Density-matrix conditions for 2,2′-bipyrrole in the Pariser–Parr–Pople model

The molecule is C₈H₈N₂, with the SMILES c1c[nH]c(-c2ccc[nH]2)c1. Its 10 heavy atoms, numbered in that order, have one π orbital each, and the 11 bonds are 1–2–…–9, 1–10, 4–10 and 5–9. The Hamiltonian is H = −t Σ hᵢⱼ + Σ εᵢnᵢ + U Σ nᵢ↑nᵢ↓ + Σ Vᵢⱼ(nᵢ − zᵢ)(nⱼ − zⱼ), where hᵢⱼ = Σσ (c†ᵢσ cⱼσ + h.c.) hops along a bond. Here t = 2.4 eV and U = 11.13 eV. The site energy εᵢ is −10 eV on nitrogens 3 and 9, and 0 elsewhere. The core charge zᵢ is 2 on atoms 3 and 9, and 1 elsewhere. The geometry is idealized as flat, with bonds of 1.4 Å, regular rings and radial bonds from the rings; 3–4–5–6 is trans. The last sum has each pair of atoms once. At r Å apart, Vᵢⱼ is the Mataga–Nishimoto form U/(1 + Ur/14.4) rounded to 0.01 eV, which at the shortest distances gives 5.35 eV at 1.40 Å, 4.05 eV at 2.265 Å and 3.80 eV at 2.495 Å.

We bound E₀, the lowest energy of this finite lattice model with 12 π electrons and any spin, by minimizing ⟨H⟩ under conditions that every two-electron density matrix obeys. The dual solutions are verified in interval arithmetic.

Bounds are rounded outwards (lower ones down, upper ones up). Gaps, gains and their percentages come from the printed numbers.

The Hückel levels are −11.246, −11.009, −3.913, −3.375, −2.400, −0.806, 1.461, 2.981, 3.698 and 4.609 eV, so 12 free electrons close a shell below a gap of 2.267 eV. The best determinant found, which breaks spin symmetry with |n↑ − n↓| up to 0.27, gives E₀ ≤ −34.338 eV and a Lanczos vector of spin 0 over 44,100 determinants gives E₀ ≤ −36.349 eV, a correlation energy of 2.011 eV.

Averaged over spin rotations and the symmetry (1↔7, 2↔8, 3↔9, 4↔5, 6↔10), the one- and two-electron density matrices have 1355 distinct entries, which fix ⟨H⟩ and are tied by ⟨Σnᵢ⟩ = 12 and ⟨c†c(Σnᵢ − 12)⟩ = 0. Condition D asks for ⟨A†A⟩ ≥ 0 for every combination A of products cc, which gives blocks of 55 singlet and 45 triplet pairs. Alone, it lets all 66 electron pairs take the ground state of two electrons with the one-body terms divided by 11, after the products of charges are expanded. That energy is at least −5.8669 eV for a singlet and −5.8669 eV for a triplet, so E₀ ≥ 236.99 + 66×(−5.8669) = −150.2254 eV. This puts 6.01 electrons in one orbital.

Q does the same for c†c†, and G for c†c less a constant, with 100 charge and 100 spin operators. T1 and T2 ask for ⟨A†A + AA†⟩ ≥ 0 with A made of ccc or of c†cc, in which three-electron terms cancel. Here their terms lie on at most two atoms or on one of the 14 connected triples. Symmetry splits the blocks further.

conditions | largest block | seconds | E₀ ≥ | gap/correlation energy
DQ | 30 | 3.2 | −49.658 | 662%
DG | 50 | 8.7 | −37.104 | 38%
DQG | 50 | 9.8 | −36.603 | 13%
DQG + T1 | 59 | 12 | −36.522 | 8.6%
DQG + T2 terms within a bond | 50 | 10 | −36.603 | 13%
DQG + T2 terms on any two atoms | 140 | 15 | −36.530 | 9.0%
DQG + T1 + T2 | 182 | 27 | −36.434 | 4.2%

The optima found violate the missing conditions by these lowest eigenvalues, for A with a unit vector of coefficients over distinct products of spin orbitals.

optimum | Q (singlet, triplet) | G (charge, spin) | T1 (spin ½, 3/2) | T2 (spin ½, 3/2)
D | −4.8, −4.8 | −29, −30 | −4.5, −2.0 | −17, −15
DQ | imposed | −3.0, −0.67 | −0.50, −0.49 | −3.0, −0.66
DG | −0.063, −0.016 | imposed | −0.022, ≥ 0 | −0.056, −0.028
DQG | imposed | imposed | −0.0058, −0.0029 | −0.010, −0.0085
DQG + T1 | imposed | imposed | imposed | −0.0070, −0.0068

A most violated T2 operator at the DQG optimum has 28%, 61% and 11% of its weight on one, two and three atoms. Of the 0.169 eV that T1 and T2 gain together, T1 alone brings 48% and T2 within bonds 0%. Taking one block out of DQG lowers its unrounded bound (in eV) by 10.728 for G's charge block, 0.532 for G's spin block, 0.323 for Q's singlets, 0.084 for D's singlets, 0.056 for Q's triplets and 0.002 for D's triplets. Some of the uncertified optimal moments compare with the symmetry-averaged trial state's as follows.

moment | DQ | DQG | all five | trial state
⟨n₁⟩ | 1.010 | 1.073 | 1.073 | 1.073
⟨n₂⟩ | 1.090 | 1.104 | 1.103 | 1.101
⟨n₃⟩ | 1.726 | 1.655 | 1.656 | 1.658
⟨n₄⟩ | 1.156 | 1.093 | 1.094 | 1.093
⟨n₆⟩ | 1.018 | 1.075 | 1.074 | 1.074
⟨n₁↑n₁↓⟩ | 0.010 | 0.202 | 0.206 | 0.209
⟨n₂↑n₂↓⟩ | 0.090 | 0.216 | 0.219 | 0.221
⟨n₃↑n₃↓⟩ | 0.726 | 0.668 | 0.671 | 0.674
⟨n₄↑n₄↓⟩ | 0.156 | 0.220 | 0.227 | 0.230
⟨n₆↑n₆↓⟩ | 0.018 | 0.198 | 0.205 | 0.208
⟨h₁₂⟩ | 0.060 | 1.371 | 1.378 | 1.391
⟨h₁,₁₀⟩ | 0.026 | 1.108 | 1.107 | 1.102
⟨h₂₃⟩ | 0.511 | 0.903 | 0.908 | 0.910
⟨h₃₄⟩ | 0.669 | 0.864 | 0.874 | 0.877
⟨h₄₅⟩ | 0.066 | 0.715 | 0.684 | 0.652
⟨S₁·S₂⟩ | 0.0002 | −0.327 | −0.321 | −0.323
⟨S₁·S₁₀⟩ | 0.000 | −0.213 | −0.206 | −0.200
⟨S₂·S₃⟩ | 0.000 | −0.094 | −0.095 | −0.094
⟨S₃·S₄⟩ | 0.000 | −0.086 | −0.088 | −0.087
natural occupation 5 | 1.000 | 1.911 | 1.918 | 1.919
natural occupation 6 | 1.000 | 1.854 | 1.862 | 1.874
natural occupation 7 | 1.000 | 0.167 | 0.143 | 0.124
natural occupation 8 | 1.000 | 0.088 | 0.088 | 0.086

As the electron number N varies, the first three rungs give these lower bounds.

N | best determinant | trial spin | E₀ ≤ | DQ | DG | DQG | last gap/correlation energy
10 | −35.995 | 0 | −37.964 | −61.981 | −38.888 | −38.532 | 29%
11 | −37.479 | 1/2 | −39.195 | −57.353 | −40.405 | −39.943 | 44%
12 | −34.338 | 0 | −36.349 | −49.658 | −37.104 | −36.603 | 13%
13 | −24.433 | 1/2 | −25.929 | −34.302 | −27.570 | −26.446 | 35%
14 | −10.121 | 0 | −11.495 | −16.165 | −13.063 | −11.725 | 17%